Gap of an XYZ ferromagnet at its factorizing field on the body-centred cubic lattice

Spins ½ sit on the body-centred cubic lattice (each site has 8 neighbours). H sums a term h over the bonds: P + 2Q, where P projects on 3|↑↑⟩ − 4|↓↓⟩ and Q on the singlet. Bound the least nonzero level Δ in the limit of large tori.

All bounds are rounded outwards (lower ones down, upper ones up). The percentage width comes from the printed bounds.

In Pauli matrices, h = 3/4 − (37/50)XX′ − (13/50)YY′ − (1/4)ZZ′ − (7/100)(Z + Z′). The two uniform products of |↑⟩ ± (√3/2)|↓⟩ have zero energy, and overlap by 1/7 per site.

Upper bounds. Call one ground state's spin 0 and the orthogonal spin 1. Then h gives 01 the energy 37/25 and 11 the energy 1/25, with amplitude −13/25 for 01 ↔ 10 and −2√3/25 for 01 ↔ 11. Waves of a few flips become orthogonal to both ground states on large tori. One flip spread evenly over all sites costs 8 × 24/25 = 192/25. The normalized uniform waves of one flip and two on bonds have the matrix [[192/25,−8√3/25], [−8√3/25,519/25]], whose lowest level gives Δ ≤ 7.657. Bloch waves of all configurations within 1, 2 moves of one flip (5, 46 per cell, 0.06 s) give 7.657, 7.654, and 99.8% of the best one's weight is on single flips. Allowing up to 4 moves gains nothing in the first 4 digits.

Lower bounds come from H² ≥ γH. In H², products of disjoint bonds are ≥ 0, and adjacent ones obey {h,h′} ≥ −c(h + h′), with c set by the worse parity sector of three spins:
on ↓↑↑, ↑↓↑, ↑↑↓, ↓↓↓: h + h′ = [[34,−25,0,−12], [−25,50,−25,0], [0,−25,34,−12], [−12,0,−12,32]]/25, {h,h′} = [[450,−850,769,−492], [−850,1250,−850,600], [769,−850,450,−492], [−492,600,−492,512]]/625, c = 319/850
Also h ≤ h² ≤ 2h. So each bond is left with γ = 1 − 14 × 319/850 ≈ −4.3, which proves nothing.

Knabe's argument squares the star of bonds at each site, which counts each adjacent pair once and each h² twice. The star of 8 has gap ≥ 1.269. Then each bond is left with γ = 1.269 + 1.269 − 2, and Δ ≥ 0.538.
The squares of bonds have gap ≥ 1.717 (a root of 625x³ − 6875x² + 21152x − 19216). Square each instead, with weight 1/3 so that no product is overcounted, correct the count of h², and pay c for the adjacent pairs left over. Then each bond is left with γ = 4 × 1.717 − 6 − 6 × 319/850 ≈ −1.4, which proves nothing.

A semidefinite program instead splits H² − γH, sharing out its nearby products and each P and Q among clusters so that every cluster's operator is ≥ 0:
clusters added | shapes so far | unknown weights | Δ ≥ | seconds
three connected sites | 3 | 6 | fails (≈ −3.5) | 0.01
a site with its neighbours and all their mutual bonds | 4 | 11 | 1.24 | 2
loops of 4 sites | 6 | 20 | 5.65 | 3
all connected sets of 4 | 16 | 89 | 5.99 | 4
all connected sets of 5 | 77 | 809 | 7.48 | 7
two loops with a common bond, up to 7 sites | 82 | 924 | 7.604 | 9.6
Without the products of disjoint bonds, the last row would give 2.51.

So 7.604 ≤ Δ ≤ 7.654, a width of 0.65% of the upper bound.